Weighted clusters for the spin-1/2 XXZ model on the hexaboride net, J = (1, 1), Δ = 0.5

Spins 1/2 sit on the infinite hexaboride net (octahedra joined into a cubic array). Its 3D cell has six sites (A1 to A6), and A3(1,0,0) is A3 shifted by (1,0,0) cells. Each cell's 15 bonds form two symmetry classes:
class 1, J₁ = 1: A1–A2, A1–A4, A1–A5, A1–A6, A2–A3, A2–A4, A2–A6, A3–A4, A3–A5, A3–A6, A4–A5, A5–A6 (making octahedra)
class 2, J₂ = 1: A1–A3(1,0,0), A2–A5(0,−1,0), A4–A6(0,0,1) (making dimers)
H = Σ J (SˣᵢSˣⱼ + SʸᵢSʸⱼ + Δ SᶻᵢSᶻⱼ) counts each bond once, with Δ = 0.5 and ħ = 1. Bound the ground-state energy per site, e.

Bounds are rounded outwards (lower ones down, upper ones up). Gaps and percentages come from the printed numbers.

Let t₁, t₂ be the means of ⟨SˣSˣ + SʸSʸ⟩ over each class and z₁, z₂ those of ⟨SᶻSᶻ⟩ over each class. Then e = 2t₁ + 0.5 t₂ + z₁ + 0.25 z₂. One bond splits by its total Sᶻ, with levels −0.625, 0.375, 0.125. Term by term, e ≥ −(5/2) × 0.625 = −1.5625.

Any state bounds e from above. These repeat a unit along the given cell vectors, perhaps with commuting or disjoint gates on top, so that interval arithmetic can evaluate them on the infinite lattice.
optimized unit | repeated by | e ≤
twelve unentangled spins | (1,1,0) (1,0,1) (0,1,1) | −0.375 + 10⁻⁶
twelve spins with 30 commuting gates exp(−iθSᶻSᶻ), one a bond, in local axes | (1,1,0) (1,0,1) (0,1,1) | −0.4511
one 12-site cluster | (1,1,0) (1,0,1) (0,1,1) | −0.4410
one 12-site cluster joined by three 4-site gates | (1,1,0) (1,0,1) (0,1,1) | −0.4654

For Anderson's cluster bound, spread one cell's total couplings, 12 for t₁, 3 for t₂, 6 for z₁ and 1.5 for z₂, over the matching terms in a cluster, to make an operator W. Averaged over its symmetry copies, ⟨W⟩ = 6e in the ground state, so e ≥ λ/6 for its lowest eigenvalue λ. The weights can be tuned, and other terms added with weights that cancel over equivalent places, since neither changes that average. These are six of 43 clusters tried with tuned weights, each the best trade-off of bound and simplicity in its size range, except V, picked as a weaker contrast:
I, A1 with four of its five neighbours: A1, A3(1,0,0), A2, A4, A6
II, A1 with its five neighbours and one further site: A1, A2, A4, A5, A6, A3, A3(1,0,0)
III, a class-1 triangle with its six neighbours: A1, A2, A6, A3, A4, A5, A3(1,0,0), A4(0,0,−1), A5(0,−1,0)
IV, a class-1 square with its six neighbours and two further sites: A1, A2, A3, A5, A4, A6, A4(0,0,−1), A6(0,0,1), A1(−1,0,0), A2(0,1,0), A3(1,0,0), A5(0,−1,0)
V, a class-2 bond with its eight neighbours and two further sites: A1, A3(1,0,0), A2, A4, A5, A6, A2(1,0,0), A4(1,0,0), A5(1,0,0), A6(1,0,0), A3, A1(1,0,0)
VI, a class-1 square with its six neighbours and four further sites: A1, A2, A3, A5, A2(0,1,0), A4, A6, A5(0,−1,0), A1(−1,0,0), A3(1,0,0), A4(0,0,−1), A6(0,0,1), A1(0,−1,0), A3(0,−1,0)

The table has certified lower bounds on e, with the number of free weights in brackets. The gap is from a row's best bound to the best trial state's energy, relative to that energy's magnitude, 0.4654.
cluster | sites | bonds by class | equal weights | tuned weights | added pair terms | added four-site terms | gap | seconds
I | 5 | 5+1 | −0.7193 | −0.5726 (4) | −0.5691 (6) | −0.5544 (10) | 19% | <0.1
II | 7 | 12+1 | −0.6165 | −0.5450 (4) | −0.5415 (6) | −0.5249 (28) | 13% | 0.3
III | 9 | 12+3 | −0.5406 | −0.5221 (4) | −0.5214 (6) | −0.5159 (111) | 11% | 1
IV | 12 | 12+6 | −0.5159 | none free | none free | none free | 11% | 0.4
V | 12 | 24+1 | −0.6142 | −0.5371 (4) | −0.5275 (6) | −0.5157 (28) | 11% | 4
VI | 14 | 14+6 | −0.5742 | −0.5137 (16) | −0.5122 (60) | not run | 10% | 24
On VI, tuned weights close 56% of the gap from −0.5742 and added pair terms 1.4%.

Number the sites of IV from 1 to 12. Equal weights put 1 for t₁ on 1–2, 1–4, 1–5, 1–6, 2–3, 2–5, 2–6, 3–4, 3–5, 3–6, 4–5, 4–6; 0.5 for t₂ on 1–11, 2–12, 3–9, 4–10, 5–8, 6–7; 0.5 for z₁ on 1–2, 1–4, 1–5, 1–6, 2–3, 2–5, 2–6, 3–4, 3–5, 3–6, 4–5, 4–6; 0.25 for z₂ on 1–11, 2–12, 3–9, 4–10, 5–8, 6–7. For total Sᶻ = 0, 1, 2, 3, 4, W's lowest levels are −3.0950, −2.9822, −2.8467, −2.6894, −1.7415, and no other sector goes below the least of them. Interval Cholesky factorization proves W ≥ −3.0950, so e ≥ −0.5159.

The best lower bound is the table's entry for VI with added pair terms, whose certificate isn't printed. So −0.5122 ≤ e ≤ −0.4654, which is 0.0904 to 0.1372 below the unentangled state's −0.375. Diagonalizing 12 sites with periods (1,1,0) (1,0,1) (0,1,1) gives an uncertified −0.5156, which the lower bound rules out for the infinite lattice.
uncertified mean | optimum of cluster VI | best trial state | difference × coefficient in e
t₁ | −0.1317 | −0.1317 | 0.0000
t₂ | −0.3307 | −0.2742 | 0.0283
z₁ | −0.0505 | −0.0448 | 0.0057
z₂ | −0.1312 | −0.0807 | 0.0126
The last column adds up to 0.0466, which differs from cluster VI's gap of 0.0468 owing to rounding.

Reusing cluster IV, without added terms, at other values of Δ gives these bounds, beside its uncertified means:
Δ | e ≥ | t₁ | t₂ | z₁ | z₂
−0.1 | −0.4295 | −0.13 | −0.36 | −0.03 | −0.11
0.1 | −0.4547 | −0.13 | −0.35 | −0.04 | −0.12
0.3 | −0.4836 | −0.13 | −0.35 | −0.04 | −0.13
0.7 | −0.5512 | −0.13 | −0.33 | −0.06 | −0.15
0.9 | −0.5892 | −0.13 | −0.32 | −0.06 | −0.15
1.3 | −0.6727 | −0.12 | −0.30 | −0.07 | −0.17
Used as a trial state at another Δ, the original ground state has energy e + (2z₁ + 0.5 z₂)(Δ − 0.5), which can't be below that row's bound. Since e ≤ −0.4654, Δ = 1.3 gives 2z₁ + 0.5 z₂ ≥ (−0.6727 + 0.4654)/0.8 ≥ −0.260 and Δ = −0.1 gives 2z₁ + 0.5 z₂ ≤ (−0.4295 + 0.4654)/(−0.6) ≤ −0.059.